Moment hierarchy for the mixed-spin (1/2, 1) Heisenberg model on a bond-depleted checkerboard lattice, J = (1, 1)

Spins 1/2 (A sites) and 1 (B and C sites) sit on an infinite checkerboard lattice with 1/2 of its bonds removed. Its 2D cell has four sites (A, B1, B2, C), and B1(1,0) is B1 shifted by (1,0) cells. Each cell's six bonds form two symmetry classes:
class 1, J₁ = 1: A–B1, A–B1(1,0), A–B2, A–B2(1,0) (making one-dimensional strands)
class 2, J₂ = 1: A–C, A–C(0,1) (making chains)
H = Σ J Sᵢ·Sⱼ counts each bond once, with ħ = 1. Bound the ground-state energy per site, e.

Bounds and proved ranges are rounded outwards (lower ends down, upper ends up), and a tiny safety margin can shift even round values. Gaps and percentages come from the printed numbers.

Let c₁, c₂ be the means of ⟨S·S⟩ over each class. Then e = c₁ + 0.5 c₂. Squares give a first bound. Their four-spin terms cancel by S×S = iS, and an unbonded pair is given its extreme S·S.
Let S be A's spin, and L₁ the sum over B1, B1(1,0), B2, B2(1,0) and L₂ the sum over C, C(0,1). For U = −7S − 0.5 L₁ − 0.5 L₂ + iS×(L₁ + L₂) and V = 3.5 + S·(L₁ + L₂),
  0 ≤ U†·U + V² = 49 + 26S·L₁ + 26S·L₂ + L₁² + 2L₁·L₂ + L₂².
On average S·L₁ = 4c₁, S·L₂ = 2c₂, L₁² ≤ 20, L₁·L₂ ≤ 8 and L₂² ≤ 6, so 104c₁ + 52c₂ ≥ −91.
Multiplying by 0.009615 gives e ≥ −0.87497 + R, with the remainder R = 0.00004 c₁ + 0.00002 c₂. Since c₁ ≥ −1 and c₂ ≥ −1, R ≥ −0.00006. So e ≥ −0.8751.

Any state bounds e from above. These repeat a unit along the given cell vectors, perhaps with commuting or disjoint gates on top, so that interval arithmetic can evaluate them on the infinite lattice.
optimized unit | repeated by | e ≤
four unentangled spins | (1,0) (0,1) | −0.75 + 10⁻⁶
four spins with 6 commuting gates exp(−iθSᶻSᶻ), one a bond, in local axes | (1,0) (0,1) | −0.8647
one 11-site and one 9-site cluster | (4,−1) (1,1) | −0.8342
one 11-site and one 9-site cluster joined by five 3-site gates | (4,−1) (1,1) | −0.8681

The matrix ⟨P†Q⟩ over any list of operators is positive semidefinite in every state. A ground state averaged over symmetries keeps its energy, so entries can be equated under translations and 4 point operations, and many vanish or coincide by spin symmetries and time reversal. Optimizing over the remaining entries, or moments, is a semidefinite program, whose dual certificate is verified in interval arithmetic. Lists are centred on A, B1 and C, with 1 included, and reach is the sum of an operator's sites' distances from the centre, in bonds. For example, with A, B1, C as sites 0 to 2, the matrix's real part, summed over components, includes
P \ Q | S₀ | S₁ | S₂ | iS₀×S₁ | iS₀×S₂
S₀ | 3/4 | c₁ | c₂ | −c₁ | −c₂
S₁ | c₁ | 2 | ⟨S₁·S₂⟩ | c₁ | 0
S₂ | c₂ | ⟨S₁·S₂⟩ | 2 | 0 | c₂
iS₀×S₁ | −c₁ | c₁ | 0 | 1 − (1/2)c₁ | (1/2)⟨S₁·S₂⟩
iS₀×S₂ | −c₂ | 0 | c₂ | (1/2)⟨S₁·S₂⟩ | 1 − (1/2)c₂

rung | operators added (how many at each centre) | moments | e ≥ | relative gap to −0.8681 | uncertified c₁, c₂ | seconds
1 | Sᵢ to reach 1 (7+3+3) | 10 | −1.8372 | 112% | −1.22, −1.22 | <0.1
2 | Sᵢ to reach 4 (37+42+43) | 109 | −1.8372 | 112% | −1.22, −1.22 | <0.1
3 | Sᵢ·Sⱼ on bonds to reach 3 (12+12+12) | 139 | −1.1251 | 30% | −0.75, −0.75 | <0.1
4 | Sᵢ×Sⱼ on bonds to reach 5 (30+20+22) | 298 | −0.9671 | 11% | −0.65, −0.64 | 0.1
5 | rank-2 SᵢSⱼ on bonds to reach 3 (12+12+12) | 298 | −0.9671 | 11% | −0.65, −0.64 | 0.1
6 | products of spins two steps apart to reach 2 (57+30+33) | 715 | −0.8706 | 0.29% | −0.58, −0.58 | 0.4
7 | three-spin products to reach 3 (84+44+44) | 1326 | −0.8695 | 0.16% | −0.58, −0.58 | 1
8 | Sᵢ·Sⱼ on bonds to reach 9 (78+68+70); Sᵢ×Sⱼ on bonds to reach 11 (108+108+108); rank-2 SᵢSⱼ on bonds to reach 9 (78+68+70); products of spins two steps apart to reach 4 (135+108+111); three-spin products to reach 4 (92+48+44) | 4466 | −0.8693 | 0.14% | −0.58, −0.58 | 26
Rank 2 is the symmetric traceless part of the tensor product, and pairs two steps apart get all three products. Three-spin products live on connected triples, as Sᵢ(Sⱼ·Sₖ) and Sᵢ·(Sⱼ×Sₖ). The levels of a four-arm star require 4c₁ ≥ −2.5, but rungs 1, 2, 3, 4 and 5 have −4.88, −4.88, −3.00, −2.60 and −2.60. Rung 6 has −2.32.

Starting from rung 7's −0.8695, each group of operators is either dropped or extended by one shell, and the extensions' gains were used to choose rung 8:
operators | e ≥ if dropped | next reach (how many) | moments | e ≥ if extended
Sᵢ | −0.8715 | 5 (67+52+53) | 1698 | −0.8695
Sᵢ·Sⱼ on bonds | −0.8696 | 5 (30+20+22) | 1459 | −0.8695
Sᵢ×Sⱼ on bonds | −0.8746 | 7 (48+48+48) | 1688 | −0.8694
rank-2 SᵢSⱼ on bonds | −0.8695 | 5 (30+20+22) | 1459 | −0.8695
products of spins two steps apart | −0.8703 | 4 (135+108+111) | 2274 | −0.8694
three-spin products | −0.8706 | 4 (92+48+44) | 1420 | −0.8695
Dropping Sᵢ×Sⱼ on bonds costs most, 0.0051 or 364% of that rung's gap. Adding Sᵢ·Sⱼ on bonds gained 0.7121 at first, but only 0.0001 of that is lost by dropping them now.

Rung 8 raises the −0.8751 worked out above to −0.8693, with a separate certificate that isn't printed. So −0.8693 ≤ e ≤ −0.8681. Quantum Monte Carlo on 880 sites at temperature 1/20 gives an uncertified −0.8680 ± 0.0002, which is 0.0001 above the upper bound, but within its error of it. Minimizing and maximizing a mean under rung 7 and e ≤ −0.8681 bounds it too.
symmetry-averaged mean | rung 8, uncertified | best trial state | proved range
c₁ | −0.581 | −0.580 | −0.593 to −0.567
c₂ | −0.577 | −0.576 | −0.601 to −0.552
S·S on A–A(1,0) (2 steps) | 0.209 | not run | 0.192 to 0.223
S·S on A–A(0,1) (2 steps) | 0.197 | not run | 0.175 to 0.214
S·S on A–C(1,0) (3 steps) | −0.426 | not run | −0.462 to −0.392
S·S on A–B1(−1,0) (3 steps) | −0.427 | not run | −0.463 to −0.390
S·S on A–A(2,0) (4 steps) | 0.185 | not run | not run

At other values of J₂, rung 7 and a state with commuting gates, its repeating unit and angles chosen afresh for each row, give these bounds, beside the rung's uncertified means:
J₂ | e ≥ | e ≤ | relative gap | c₁ | c₂ | S·S on A–A(1,0)
0.25 | −0.6727 | −0.6654 | 1.1% | −0.62 | −0.46 | 0.21
0.5 | −0.7331 | −0.7274 | 0.78% | −0.61 | −0.51 | 0.21
0.75 | −0.7992 | −0.7942 | 0.63% | −0.59 | −0.55 | 0.21
1.25 | −0.9432 | −0.9381 | 0.54% | −0.57 | −0.60 | 0.21
1.5 | −1.0195 | −1.0136 | 0.58% | −0.56 | −0.62 | 0.20
2 | −1.1779 | −1.1695 | 0.72% | −0.53 | −0.65 | 0.19